Five quantum particles joined as a network of 10 bonds: bounds from springs

Five distinguishable particles of mass 1, except that number 5 has mass 10, move in the two-dimensional continuum at zero total momentum. They are bonded along 12, 13, 14, 15, 23, 24, 25, 34, 35, 45, and H = Σpᵢ²/2mᵢ + Σ_bonds v(r), with ħ = 1. Bound the ground-state energy E for v = ln r and v = r⁴.

Bounds are rounded outwards (lower ones down, upper ones up), and the constants in their formulas in the safe direction. Percentages come from the printed numbers.

If the kinetic energy is at least Σap², with each p conjugate to its bond, then E is at least the sum of the lowest levels e(a) of ap² + v. The naive split divides each particle's 1/2m equally among its bonds. Any springs kr²/2 on the bonds give a split that wastes nothing: if their ground state has ⟨r²⟩ = D on a bond, then a = kD²/2 and p = Σₗ⟨rₗ·r⟩pₗ/⟨r²⟩ (optimized Hall–Post). In the tables D, a and e are rounded down in turn, and sums count each bond of a row. For k = 1 the normal modes' z = ω² solve (5z − 7)(z − 5)³ = 0, and are 1.40, 5, 5, 5, so Σω = ΣD ≈ 7.891.
bonds | naive a | D | a
12, 13, 14, 23, 24, 34 | 1/8 + 1/8 = 1/4 | 0.89442 | 0.39999
15, 25, 35, 45 | 1/8 + 1/80 = 11/80 | 0.63121 | 0.19921

For v = ln r, scaling gives e(a) ≥ 0.526508 + (ln a)/2. The best springs obey k ∝ 1/D, solved by iteration (0.03 s) and rounded.
bond | naive e | e at k = 1 | tuned k | D | a | e
12 (×6) | −0.1667 | 0.0683 | 0.66 | 1.04828 | 0.36263 | 0.0193
15 (×4) | −0.4656 | −0.2802 | 1 | 0.68891 | 0.23729 | −0.1928
Summing over bonds gives E ≥ −2.8626 (naive), −0.7110 (k = 1) and −0.6554 (tuned k). Parabolas α + 2.1 kr²/2 that touch v lie above it, so envelope theory gives Σα + Σω ≤ −7.4631 + 6.9069 × √2.1, and E ≤ 2.5460. A Gaussian with variances sD has ⟨H⟩ ≤ 1.7268/s + 5 ln s − 0.024163, so E ≤ −0.3399 at s = 0.345. Write it as exp(−ρ²/4s). Any function of this hyperradius ρ sees at most −0.86340∇² + 10 ln ρ − 9.7704 in 8 dimensions, the operator that reproduces those terms, so E ≤ −0.4392. A sum of 50 Gaussians reaches −0.5029 (6.7 s).
Thus −0.6554 ≤ E ≤ −0.5029. Relative to ⟨T⟩ = 5, the three splits fall short by 47%, 4.2% and 3.1%, and the envelope misses by 61%. Tuning the springs closes 27% of the gap left at k = 1.

For v = r⁴, scaling gives e(a) ≥ 2.34482 a^(2/3). The best springs obey k ∝ D, solved by iteration (0.04 s) and rounded.
bond | naive e | e at k = 1 | tuned k | D | a | e
12 (×6) | 0.930 | 1.2729 | 1 | 0.91766 | 0.42104 | 1.3172
15 (×4) | 0.624 | 0.7998 | 0.75 | 0.68568 | 0.17630 | 0.7372
Summing over bonds gives E ≥ 8.076 (naive), 10.8366 (k = 1) and 10.8520 (tuned k). Parabolas α + 2.38 kr²/2 that touch v lie below it, so envelope theory gives Σα + Σω ≥ −2.921 + 7.563 × √2.38, and E ≥ 8.746. A Gaussian with variances sD has ⟨H⟩ ≤ 1.8908/s + 55.467 s², so E ≤ 11.021 at s = 0.257. Functions of its hyperradius see at most −0.94540∇² + 0.69334 ρ⁴ in 8 dimensions, so E ≤ 10.950. A sum of 50 Gaussians reaches 10.923 (1.7 s).
Thus 10.8520 ≤ E ≤ 10.923. Relative to the best upper bound, the three splits fall short by 26%, 0.79% and 0.65%, and the envelope misses by 20%. Tuning the springs closes 18% of the gap left at k = 1.